Weighted clusters for the spin-1/2 Heisenberg model on the anisotropic honeycomb lattice, J = (1, 0.2)

Spins 1/2 sit on the infinite anisotropic honeycomb lattice. Its 2D cell has two sites (A1, A2), and A2(−1,0) is A2 shifted by (−1,0) cells. Each cell's three bonds form two symmetry classes:
class 1, J₁ = 1: A1–A2, A1–A2(−1,0) (making chains)
class 2, J₂ = 0.2: A1–A2(0,−1) (making dimers)
H = Σ J Sᵢ·Sⱼ counts each bond once, with ħ = 1. Bound the ground-state energy per site, e.

Bounds are rounded outwards (lower ones down, upper ones up). Unless stated otherwise, gaps and percentages come from the printed numbers.

Let c₁, c₂ be the means of ⟨S·S⟩ over each class. Then e = c₁ + 0.1 c₂. Adding angular momenta shows 2c₁ ≥ −1 on a two-arm star (A1, A2, A2(−1,0)) and 2c₁ + c₂ ≥ −5/4 on a three-arm star (A1, A2, A2(−1,0), A2(0,−1)). Multiplying by 0.4 and 0.1 and summing gives e ≥ −0.5250.

Any state bounds e from above. These repeat a unit along the given cell vectors, perhaps with commuting or disjoint gates on top, so that interval arithmetic can evaluate them on the infinite lattice.
optimized unit | repeated by | e ≤
two unentangled spins | (1,0) (0,1) | −0.275 + 10⁻⁶
two spins with 3 commuting gates exp(−iθSᶻSᶻ), one a bond, in local axes | (1,0) (0,1) | −0.4192
one 16-site cluster | (3,−1) (1,−3) | −0.4358
one 16-site cluster joined by one 4-site gate | (3,−1) (1,−3) | −0.4446

For Anderson's cluster bound, spread one cell's total couplings, 2 for c₁ and 0.2 for c₂, over the matching terms in a cluster, to make an operator W. Averaged over its symmetry copies, ⟨W⟩ = 2e in the ground state, so e ≥ λ/2 for its lowest eigenvalue λ. The weights can be tuned, and other terms added with weights that cancel over equivalent places, since neither changes that average. These are six of 44 clusters tried with tuned weights, each the best trade-off of bound and simplicity in its size range, except V, picked as a weaker contrast:
I, A1 with its three neighbours: A1, A2(0,−1), A2, A2(−1,0)
II, A1 with its three neighbours and four further sites: A1, A2(0,−1), A2, A2(−1,0), A1(1,0), A1(−1,0), A2(1,0), A2(−2,0)
III, A1 with its three neighbours and seven further sites: A1, A2(0,−1), A2, A2(−1,0), A1(0,1), A1(−1,1), A2(−1,1), A1(1,0), A1(−1,0), A2(1,0), A2(−2,0)
IV, A1 with its three neighbours and eight further sites: A1, A2(0,−1), A2, A2(−1,0), A1(0,−1), A1(1,−1), A1(1,0), A1(−1,0), A2(1,−1), A2(−1,−1), A2(1,0), A2(−2,0)
V, a class-2 bond with its four neighbours and six further sites: A1, A2(0,−1), A2, A1(0,−1), A2(−1,0), A1(1,−1), A1(0,1), A1(−1,1), A2(0,−2), A2(1,−2), A2(−1,1), A1(1,−2)
VI, a hexagon with its six neighbours and four further sites: A1, A2, A1(1,0), A2(1,−1), A1(1,−1), A2(0,−1), A1(0,1), A2(1,−2), A1(0,−1), A2(1,0), A2(−1,0), A1(2,−1), A1(−1,0), A1(2,0), A2(−1,−1), A2(2,−1)

The table has certified lower bounds on e, with the number of free weights in brackets. The gap is from a row's best bound to the best trial state's energy, relative to that energy's magnitude, 0.4446.
cluster | sites | bonds by class | equal weights | tuned weights | added pair terms | added four-site terms | gap | seconds
I | 4 | 2+1 | −0.5115 | none free | none free | none free | 15% | <0.1
II | 8 | 6+1 | −0.4928 | −0.4721 (2) | −0.4692 (6) | −0.4691 (24) | 5.5% | 0.2
III | 11 | 8+3 | −0.5003 | −0.4694 (4) | −0.4655 (16) | −0.4644 (135) | 4.5% | 15
IV | 12 | 10+3 | −0.4849 | −0.4669 (5) | −0.4633 (21) | not run | 4.2% | 0.6
V | 12 | 8+5 | −0.5279 | −0.5106 (2) | −0.5030 (7) | −0.5025 (33) | 13% | 1
VI | 16 | 12+6 | −0.4872 | −0.4637 (4) | −0.4622 (16) | not run | 4.0% | 20
On VI, tuned weights close 55% of the gap from −0.4872 and added pair terms 3.5%. The 11 sites of III beat the 12 of V by 0.0381.

Number the sites of IV from 1 to 12. Each row's terms share its weight evenly.
for | terms | equal weight | mean in a ground state of that W | tuned weight
c₁ | 1–3, 1–4 | 0.4 | −0.454 | 0.92
c₁ | 2–5, 2–6 | 0.4 | −0.382 | 0.14
c₁ | 3–7, 4–8 | 0.4 | −0.352 | 0.62
c₁ | 5–10, 6–9 | 0.4 | −0.576 | 0.06
c₁ | 7–11, 8–12 | 0.4 | −0.593 | 0.26
c₂ | 1–2 | 1/15 | −0.147 | 0.13
c₂ | 7–9, 8–10 | 2/15 | −0.129 | 0.07
Equal weights let c₁ be −0.593 on 7–11 but −0.352 on the equivalent 3–7. Tuning gives these two terms the weights 0.13 and 0.31, and both means become −0.451 in a mixture of the tuned W's lowest states. For total Sᶻ = 0, 1, 2, 3, 4, W's lowest levels are −0.9336, −0.9336, −0.8985, −0.8049, −0.6310, and no other sector goes below the least of them. With these rounded weights, interval Cholesky factorization proves W ≥ −0.9337, so e ≥ −0.4669.

That optimum still tells apart operators that the lattice makes equivalent. Added terms equalize the sets (a), (b) and (c) in turn, each the best of up to four tried, using ten of the 16 further free weights.
set | added terms | mean just before its turn | weight
(a) | S·S on 1–5, 1–6 | 0.113 | −0.029
(a) | S·S on 2–3, 2–4 | 0.119 | −0.001
(a) | S·S on 3–9, 4–10 | 0.117 | −0.032
(a) | S·S on 5–8, 6–7 | 0.124 | −0.007
(a) | S·S on 9–11, 10–12 | 0.191 | 0.069
(b) | S·S on 2–11, 2–12 | 0.132 | 0.034
(b) | S·S on 3–10, 4–9 | 0.099 | −0.053
(b) | S·S on 5–7, 6–8 | 0.108 | 0.019
(c) | S·S on 1–7, 1–8 | 0.194 | −0.414
(c) | S·S on 2–9, 2–10 | 0.228 | 0.015
(c) | S·S on 3–4 | 0.197 | 0.291
(c) | S·S on 3–11, 4–12 | 0.195 | 0.107
(c) | S·S on 5–6 | 0.231 | 0.001
The seven earlier weights are now 1.094, 0.004, 0.555, 0.005, 0.342, 0.104, 0.096. With this rounding, W ≥ −0.9272, so e ≥ −0.4636, a gain of 0.0033. With unrounded weights, the three steps bring 75%, 12% and 13% of the gain. The table's −0.4633 comes from a separate certificate, with all 21 free weights tuned to seven decimals.

The best lower bound is the table's entry for VI with added pair terms, whose certificate isn't printed. So −0.4622 ≤ e ≤ −0.4446, which is 0.1696 to 0.1872 below the unentangled state's −0.275. Quantum Monte Carlo on 968 sites at temperature 1/40 gives an uncertified −0.4491 ± 0.0001, 74% of the way from the lower bound to the upper.
uncertified mean | optimum of cluster VI | best trial state | difference × coefficient in e
c₁ | −0.4508 | −0.4381 | 0.0127
c₂ | −0.1136 | −0.0658 | 0.0048
The last column adds up to 0.0175, which differs from cluster VI's gap of 0.0176 owing to rounding.

Retuning cluster IV, without added terms, at other values of J₂ gives these bounds, beside its uncertified means:
J₂ | e ≥ | c₁ | c₂
−0.4 | −0.4817 | −0.45 | 0.16
−0.2 | −0.4667 | −0.45 | 0.14
0 | −0.4564 | −0.46 | 0.001
0.4 | −0.4877 | −0.44 | −0.25
0.6 | −0.5173 | −0.42 | −0.34
1 | −0.5979 | −0.37 | −0.46
Used as a trial state at another J₂, the original ground state has energy e + (0.5 c₂)(J₂ − 0.2), which can't be below that row's bound. Since e ≤ −0.4446, J₂ = 0.6 gives c₂ ≥ (−0.5173 + 0.4446)/0.2 ≥ −0.364 and J₂ = −0.2 gives c₂ ≤ (−0.4667 + 0.4446)/(−0.2) ≤ 0.111.